Traces of powers of H for a multi-spin Ising model in a transverse field on an open chain of four sites

Each site has a spin ½ with Pauli matrices X, Y, Z, and a string is a product of these. From symmetries and four moments of the spectrum, bound the lowest eigenvalue E₀ of
  (a) H = −Z₁Z₂Z₃ − Z₂Z₃Z₄ − X₁ − X₂ − X₃ − X₄
  (b) H = 2Z₁Z₂Z₃ + 2Z₂Z₃Z₄ − X₁ − X₂ − X₃ − X₄
  (c) H = −2Z₁Z₂Z₃ − 2Z₂Z₃Z₄ − 5X₁ − 4X₂ − 4X₃ − 5X₄

Bounds are rounded outwards (lower ones down, upper ones up). Percentages come from the rounded numbers as printed.

(a) Let τ be the trace divided by 16, which picks out the constant term. Then τ(H) = 0 and τ(H²) = 1 + 1 + 1 + 1 + 1 + 1 = 6. The commuting pairs give
  2(−Z₁Z₂Z₃)(−Z₂Z₃Z₄) = 2Z₁Z₄
  2(−Z₁Z₂Z₃)(−X₄) = 2Z₁Z₂Z₃X₄
  2(−Z₂Z₃Z₄)(−X₁) = 2X₁Z₂Z₃Z₄
  2(−X₁)(−X₂) = 2X₁X₂
  2(−X₁)(−X₃) = 2X₁X₃
  2(−X₁)(−X₄) = 2X₁X₄
  2(−X₂)(−X₃) = 2X₂X₃
  2(−X₂)(−X₄) = 2X₂X₄
  2(−X₃)(−X₄) = 2X₃X₄
so H² = 6 + 2Z₁Z₄ + 2Z₁Z₂Z₃X₄ + 2X₁Z₂Z₃Z₄ + 2X₁X₂ + 2X₁X₃ + 2X₁X₄ + 2X₂X₃ + 2X₂X₄ + 2X₃X₄. Pairing equal strings, τ(H³) = 0 and τ(H⁴) = 6² + 2² + 2² + 2² + 2² + 2² + 2² + 2² + 2² + 2² = 72.

By Samuelson's inequality, a value taken by a fraction w of a list is within √(variance·(1/w − 1)) of its mean. With w = 1/16, E₀ ≥ −√(6·15) = −3√10 ≥ −9.4869.

The string Y₁Y₂Y₃Y₄ anticommutes with every term, so −E₀ is a level of equal multiplicity, and E₀² fills at least 1/8 of the spectrum of H². For H², the variance is τ(H⁴) − τ(H²)². Here the mean is 6 and the variance is 72 − 36 = 36. So E₀² ≤ 6 + √(36·7) = 6 + 6√7, and E₀ ≥ −4.6771.

The best mixed state proportional to (H − b)² has as its energy the lower root of τ(H²)x² − τ(H³)x − τ(H²)². From 6x² − 36 = 0, E₀ ≤ −√6 ≤ −2.4494. To do better, start from the state with X₁ = X₂ = X₃ = X₄ = 1. With c = cos θ and s = sin θ, U = exp(iθG/2) has U†PU = cP + i·sPG if P anticommutes with G. Apply U in turn for
  G = Z₂Z₃Y₄, c₁ = 24/25, s₁ = 7/25
  G = Y₁Z₂Z₃, c₂ = 24/25, s₂ = 7/25
Only products of the fixed strings have nonzero means in the starting state, so ⟨Z₁Z₂Z₃⟩ = s₂ = 7/25, ⟨Z₂Z₃Z₄⟩ = s₁ = 7/25, ⟨X₁⟩ = c₂ = 24/25, ⟨X₂⟩ = ⟨X₃⟩ = c₁c₂ = 576/625, ⟨X₄⟩ = c₁ = 24/25. This gives ⟨H⟩ = −7/25 − 7/25 − 24/25 − 576/625 − 576/625 − 24/25 = −4.3232.

Hence −4.6771 ≤ E₀ ≤ −4.3232, a gap of 8.2% of the trial energy's depth below the spectrum's mean (at 0). Numerically (uncertified) E₀ ≈ −4.3402, so the lower bound has 95% of the slack.

(b) Here τ(H²) = 4 + 4 + 1 + 1 + 1 + 1 = 12. The commuting pairs give
  2(2Z₁Z₂Z₃)(2Z₂Z₃Z₄) = 8Z₁Z₄
  2(2Z₁Z₂Z₃)(−X₄) = −4Z₁Z₂Z₃X₄
  2(2Z₂Z₃Z₄)(−X₁) = −4X₁Z₂Z₃Z₄
  2(−X₁)(−X₂) = 2X₁X₂
  2(−X₁)(−X₃) = 2X₁X₃
  2(−X₁)(−X₄) = 2X₁X₄
  2(−X₂)(−X₃) = 2X₂X₃
  2(−X₂)(−X₄) = 2X₂X₄
  2(−X₃)(−X₄) = 2X₃X₄
so H² = 12 + 8Z₁Z₄ − 4Z₁Z₂Z₃X₄ − 4X₁Z₂Z₃Z₄ + 2X₁X₂ + 2X₁X₃ + 2X₁X₄ + 2X₂X₃ + 2X₂X₄ + 2X₃X₄. Pairing equal strings, τ(H³) = 0 and τ(H⁴) = 12² + 8² + 4² + 4² + 2² + 2² + 2² + 2² + 2² + 2² = 264.

With w = 1/16, E₀ ≥ −√(12·15) = −6√5 ≥ −13.4165.

The string Y₁Y₂Y₃Y₄ anticommutes with every term, so E₀² fills at least 1/8 of the spectrum of H². Here the mean is 12 and the variance is 264 − 144 = 120. So E₀² ≤ 12 + √(120·7) = 12 + 2√210, and E₀ ≥ −6.4018.

From 12x² − 144 = 0, E₀ ≤ −2√3 ≤ −3.4641. To do better, start from the state with X₁ = X₂ = X₃ = X₄ = 1. Apply U in turn for
  G = Z₂Z₃Y₄, c₁ = 4/5, s₁ = −3/5
  G = Y₁Z₂Z₃, c₂ = 4/5, s₂ = −3/5
Then ⟨Z₁Z₂Z₃⟩ = s₂ = −3/5, ⟨Z₂Z₃Z₄⟩ = s₁ = −3/5, ⟨X₁⟩ = c₂ = 4/5, ⟨X₂⟩ = ⟨X₃⟩ = c₁c₂ = 16/25, ⟨X₄⟩ = c₁ = 4/5. This gives ⟨H⟩ = 2·(−3/5) + 2·(−3/5) − 4/5 − 16/25 − 16/25 − 4/5 = −5.28.

Hence −6.4018 ≤ E₀ ≤ −5.28, a gap of 21% of the trial energy's depth below the spectrum's mean (at 0). Numerically E₀ ≈ −5.3627, so the lower bound has 93% of the slack.

(c) Here τ(H²) = 4 + 4 + 25 + 16 + 16 + 25 = 90. The commuting pairs give
  2(−2Z₁Z₂Z₃)(−2Z₂Z₃Z₄) = 8Z₁Z₄
  2(−2Z₁Z₂Z₃)(−5X₄) = 20Z₁Z₂Z₃X₄
  2(−2Z₂Z₃Z₄)(−5X₁) = 20X₁Z₂Z₃Z₄
  2(−5X₁)(−4X₂) = 40X₁X₂
  2(−5X₁)(−4X₃) = 40X₁X₃
  2(−5X₁)(−5X₄) = 50X₁X₄
  2(−4X₂)(−4X₃) = 32X₂X₃
  2(−4X₂)(−5X₄) = 40X₂X₄
  2(−4X₃)(−5X₄) = 40X₃X₄
so H² = 90 + 8Z₁Z₄ + 20Z₁Z₂Z₃X₄ + 20X₁Z₂Z₃Z₄ + 40X₁X₂ + 40X₁X₃ + 50X₁X₄ + 32X₂X₃ + 40X₂X₄ + 40X₃X₄. Pairing equal strings, τ(H³) = 0 and τ(H⁴) = 90² + 8² + 20² + 20² + 40² + 40² + 50² + 32² + 40² + 40² = 18888.

With w = 1/16, E₀ ≥ −√(90·15) = −15√6 ≥ −36.7424.

The string Y₁Y₂Y₃Y₄ anticommutes with every term, so E₀² fills at least 1/8 of the spectrum of H². Here the mean is 90 and the variance is 18888 − 8100 = 10788. So E₀² ≤ 90 + √(10788·7) = 90 + 2√18879, and E₀ ≥ −19.0998.

From 90x² − 8100 = 0, E₀ ≤ −3√10 ≤ −9.4868. To do better, take these blocks side by side (unnormalized, with Z = 1 on ↑):
  6|↑↑↑⟩ + 5|↑↑↓⟩ + 5|↑↓↑⟩ + 6|↑↓↓⟩ + 5|↓↑↑⟩ + 6|↓↑↓⟩ + 6|↓↓↑⟩ + 5|↓↓↓⟩ on sites 1, 2 and 3, with ⟨X₁⟩ = ⟨X₂⟩ = ⟨X₃⟩ = 60/61, ⟨Z₂Z₃⟩ = 0, ⟨Z₁Z₂Z₃⟩ = 11/61
  |↑⟩ + |↓⟩ on site 4, with ⟨X₄⟩ = 1, ⟨Z₄⟩ = 0
A term's mean is the product of its parts' means in the blocks. This gives ⟨H⟩ = −2·(11/61) − 5·(60/61) − 4·(60/61) − 4·(60/61) − 5 = −1107/61 ≤ −18.1475.

Hence −19.0998 ≤ E₀ ≤ −18.1475, a gap of 5.2% of the trial energy's depth below the spectrum's mean (at 0). Numerically E₀ ≈ −18.3087, so the lower bound has 83% of the slack.